Building Bazley's bound for ¹A₁, ³A₁ and ³B₂ in LiHeH₂⁵⁺ (centred triangle, R = 1.25 bohr)

Two electrons move in the continuum around fixed nuclei: He, H(1) and H(2) form an equilateral triangle, at a distance R from Li at its centre, where R = 1.25. In atomic units Ĥ = h₁ + h₂ + 1/r₁₂, with h = −∇²/2 − 3/r_Li − 2/r_He − 1/r_H(1) − 1/r_H(2). Energies omit the nuclear repulsion, 2·3/1.25 + 6/1.25 + 1/2.165 + 2·2/2.165 ≈ 11.909. The point group is C2v, with Li at (0, 0, −0.18), He at (0, 0, 1.07), H(1) at (0, 1.08, −0.80) and H(2) at (0, −1.08, −0.80). In each of the sectors ¹A₁ (totally symmetric), ³A₁ and ³B₂ (transforming like y), the levels are E₀ ≤ E₁ ≤ …, with each multiplet counted once. Which configurations carry the lower bound on E₀?

Bounds are rounded outwards (lower ones down, upper ones up). Gaps and percentages come from the printed numbers.

The states of h below −1.12 are counted by the eigenvalues above 1 of its Birman–Schwinger kernel. Expanding that in 2024 Sturmians, with a bound on the rest, shows that eigenvalue number 31 is at most 0.973, so there are only 30: 13×a₁ + 7×b₂ + 7×b₁ + 3×a₂. Gaussian orbitals |i⟩ approximate those, and 4×a₁ + 2×b₂ + 2×b₁ + a₂ more, marked °, allow for correlation. Bounds on their residuals prove h ≥ Σ eᵢ|i⟩⟨i| − 1.12(1 − P), where P projects on all 39. These are the main ones used below, with their radius about the centre of charge, their mean inverse distance from each kind of centre (which shows where they sit) and their e:

orbital | √⟨r²⟩ | ⟨1/r_Li⟩ | ⟨1/r_He⟩ | ⟨1/r_H(1)⟩ | e
1a₁ | 0.599 | 2.97 | 0.86 | 0.79 | −7.737
2a₁ | 1.19 | 1.01 | 2.09 | 0.53 | −5.069
1b₂ | 1.31 | 0.98 | 0.63 | 0.94 | −4.015
3a₁ | 1.54 | 1.07 | 0.54 | 0.93 | −3.650
4a₁ | 1.6 | 0.80 | 0.84 | 0.61 | −2.768
2b₂ | 1.7 | 0.67 | 0.73 | 0.69 | −2.700
5a₁ | 2.0 | 0.60 | 0.58 | 0.57 | −2.350
6a₁ | 2.3 | 0.60 | 0.68 | 0.43 | −2.277
3b₂ | 2.5 | 0.59 | 0.44 | 0.51 | −2.069
7a₁ | 2.9 | 0.56 | 0.36 | 0.48 | −1.888
12a₁ | 4.0 | 0.36 | 0.39 | 0.29 | −1.333
7b₂ | 4.3 | 0.36 | 0.29 | 0.32 | −1.253
13a₁ | 4.8 | 0.34 | 0.24 | 0.30 | −1.157
14a₁° | 2.1 | 1.26 | 1.78 | 0.57 | −0.750
16a₁° | 2.2 | 1.06 | 1.03 | 0.58 | −0.469
9b₂° | 2.0 | 1.33 | 0.69 | 0.92 | −0.456
17a₁° | 2.2 | 2.47 | 0.59 | 0.72 | −0.093

Without repulsion a configuration has its bare energy, the sum of its e. A state with an electron outside P is only known to lie above −7.737 − 1.12 = −8.857, a ceiling on every bound from these orbitals. Bazley's projection restores part of the repulsion: by Cauchy–Schwarz, 1/r₁₂ is at least the operator that is (Q r₁₂ Q)⁻¹ on a set Q of configurations and 0 elsewhere, so that replacement lowers every level. A bound is set either by an eigenvalue of the matrix inside Q or by something left outside. Q starts from the lowest configuration. Each later step adds the lowest one outside if that holds the bound down, and otherwise the one that gains most at that step. The first few give a certificate: with their bare energies D on a diagonal and a rounded matrix M ≥ Q r₁₂ Q, completing squares in D + M⁻¹ − x leaves as many negative ones as there are eigenvalues below x. That is done with the exact M⁻¹ and shown rounded, without terms under 0.0005, and rounding M and x can leave it a little below the table's row for the same configurations. The conclusions use each table's last row, and not these short certificates.

¹A₁ has 17·18/2 (a₁⊗a₁) + 9·10/2 (b₂⊗b₂) + 9·10/2 (b₁⊗b₁) + 4·5/2 (a₂⊗a₂) = 253 configurations. From above, 256 correlated Gaussians give −13.7702, which leaves 1.7038 to recover from bare (1a₁)².

added to Q | its bare energy | bound set by | E₀ ≥ | recovered
(1a₁)² | −7.737 − 7.737 = −15.474 | Q's matrix | −14.123 | 79.3%
1a₁ 3a₁ | −7.737 − 3.650 = −11.387 | Q's matrix | −14.073 | 82.2%
1a₁ 2a₁ | −7.737 − 5.069 = −12.806 | Q's matrix | −14.054 | 83.3%
1a₁ 17a₁° | −7.737 − 0.093 = −7.830 | Q's matrix | −14.039 | 84.2%
1a₁ 7a₁ | −7.737 − 1.888 = −9.625 | Q's matrix | −14.023 | 85.2%
1a₁ 13a₁ | −7.737 − 1.157 = −8.894 | Q's matrix | −14.008 | 86.0%
1a₁ 14a₁° | −7.737 − 0.750 = −8.487 | Q's matrix | −14.003 | 86.3%
all 253 |  | Q's matrix | −13.908 | 91.9%

For the first three, with x = −14.057:

rows of M | rows of M⁻¹, to four decimals | diagonal of D + M⁻¹ − x
0.741  −0.220  −0.146 | 1.4441  0.2120  0.1603 | 0.0271
−0.220  1.453  0.060 | 0.2120  0.7207  −0.0099 | 3.3907
−0.146  0.060  1.236 | 0.1603  −0.0099  0.8285 | 2.0795

The quadratic form is about 3.391(v₂ + 0.063v₁ − 0.003v₃)² + 2.079(v₃ + 0.077v₁)² + 0.0013v₁². Outside Q nothing is below 1a₁ 4a₁ at −10.505, so E₀ ≥ −14.057, against the table's −14.054.

³A₁ has 17·16/2 (a₁⊗a₁) + 9·8/2 (b₂⊗b₂) + 9·8/2 (b₁⊗b₁) + 4·3/2 (a₂⊗a₂) = 214 configurations. From above, 256 correlated Gaussians give −12.0027, which leaves 0.8033 to recover from bare 1a₁ 2a₁.

added to Q | its bare energy | bound set by | E₀ ≥ | recovered
1a₁ 2a₁ | −7.737 − 5.069 = −12.806 | Q's matrix | −12.089 | 89.3%
2a₁ 3a₁ | −5.069 − 3.650 = −8.719 | Q's matrix | −12.079 | 90.5%
1a₁ 6a₁ | −7.737 − 2.277 = −10.014 | Q's matrix | −12.069 | 91.7%
1a₁ 16a₁° | −7.737 − 0.469 = −8.206 | Q's matrix | −12.064 | 92.4%
1a₁ 12a₁ | −7.737 − 1.333 = −9.070 | Q's matrix | −12.059 | 93.0%
1a₁ 5a₁ | −7.737 − 2.350 = −10.087 | Q's matrix | −12.057 | 93.2%
2a₁ 4a₁ | −5.069 − 2.768 = −7.837 | Q's matrix | −12.054 | 93.6%
all 214 |  | Q's matrix | −12.024 | 97.3%

For the first three, with x = −12.07:

rows of M | rows of M⁻¹, to four decimals | diagonal of D + M⁻¹ − x
1.396  −0.226  −0.228 | 0.7404  0.0757  0.0726 | 0.0044
−0.226  2.159  0.053 | 0.0757  0.4712  −0.0034 | 3.8222
−0.228  0.053  2.270 | 0.0726  −0.0034  0.4479 | 2.5039

The quadratic form is about 3.822(v₂ + 0.020v₁ − 0.001v₃)² + 2.504(v₃ + 0.029v₁)² + 0.0008v₁². Outside Q nothing is below 1a₁ 3a₁ at −11.387, so E₀ ≥ −12.07, against the table's −12.069.

³B₂ has 17·9 (a₁⊗b₂) + 9·4 (b₁⊗a₂) = 189 configurations. From above, 256 correlated Gaussians give −10.9339, which leaves 0.8181 to recover from bare 1a₁ 1b₂.

added to Q | its bare energy | bound set by | E₀ ≥ | recovered
1a₁ 1b₂ | −7.737 − 4.015 = −11.752 | Q's matrix | −11.030 | 88.3%
1a₁ 3b₂ | −7.737 − 2.069 = −9.806 | Q's matrix | −11.012 | 90.5%
1b₂ 3a₁ | −4.015 − 3.650 = −7.665 | Q's matrix | −11.003 | 91.6%
1a₁ 7b₂ | −7.737 − 1.253 = −8.990 | Q's matrix | −10.998 | 92.2%
1a₁ 9b₂° | −7.737 − 0.456 = −8.193 | Q's matrix | −10.992 | 92.9%
3a₁ 3b₂ | −3.650 − 2.069 = −5.719 | Q's matrix | −10.989 | 93.3%
2a₁ 1b₂ | −5.069 − 4.015 = −9.084 | Q's matrix | −10.987 | 93.5%
all 189 |  | Q's matrix | −10.961 | 96.7%

For the first three, with x = −11.004:

rows of M | rows of M⁻¹, to four decimals | diagonal of D + M⁻¹ − x
1.386  −0.331  −0.207 | 0.7572  0.1024  0.0750 | 0.0092
−0.331  2.421  0.035 | 0.1024  0.4270  0.0031 | 1.6250
−0.207  0.035  2.041 | 0.0750  0.0031  0.4975 | 3.8365

The quadratic form is about 3.837(v₃ + 0.020v₁ + 0.001v₂)² + 1.625(v₂ + 0.063v₁)² + 0.0013v₁². Outside Q nothing is below 1a₁ 2b₂ at −10.437, so E₀ ≥ −11.004, against the table's −11.003.

Taking out of the full Q every configuration with an orbital of one symmetry lowers the bounds by:

orbitals | ¹A₁ | ³A₁ | ³B₂
a₁ | 1.566 (to bare (1a₁)²) | 0.782 (to bare 1a₁ 2a₁) | 0.791 (to bare 1a₁ 1b₂)
b₂ | 0.019 | 0.002 | 0.791 (to bare 1a₁ 1b₂)
b₁ | 0.020 | 0.002 | 0.004
a₂ | 0.001 | under 0.001 | 0.004

The full bounds took 43 s. In the vector that attains each (uncertified), the slack comes from the projected repulsion and from replacing h by e. Those two parts reach from the unrounded bound up to that vector's own true energy, and so need not add up to the gap to the Gaussians' upper bound. That gap is also given relative to the ionization energy (the ion's ground energy, from a separate trial function, less this level's upper bound: −7.728 + 13.770 = 6.042 for ¹A₁, −7.728 + 12.002 = 4.274 for ³A₁, −7.728 + 10.933 = 3.205 for ³B₂).

sector | leading weights | true − projected repulsion | ⟨h₁ + h₂⟩ − bare | gap
¹A₁ | (1a₁)² 0.977, 1a₁ 2a₁ 0.010, 1a₁ 3a₁ 0.0083 | 1.6144 − 1.4771 = 0.1373 | 0.0196 | 0.1378 (2.3%)
³A₁ | 1a₁ 2a₁ 0.995, 1a₁ 6a₁ 0.0016, 2a₁ 3a₁ 0.00072 | 0.7757 − 0.7662 = 0.0095 | 0.0123 | 0.0213 (0.50%)
³B₂ | 1a₁ 1b₂ 0.989, 1a₁ 3b₂ 0.0072 | 0.7854 − 0.7667 = 0.0187 | 0.0109 | 0.0271 (0.85%)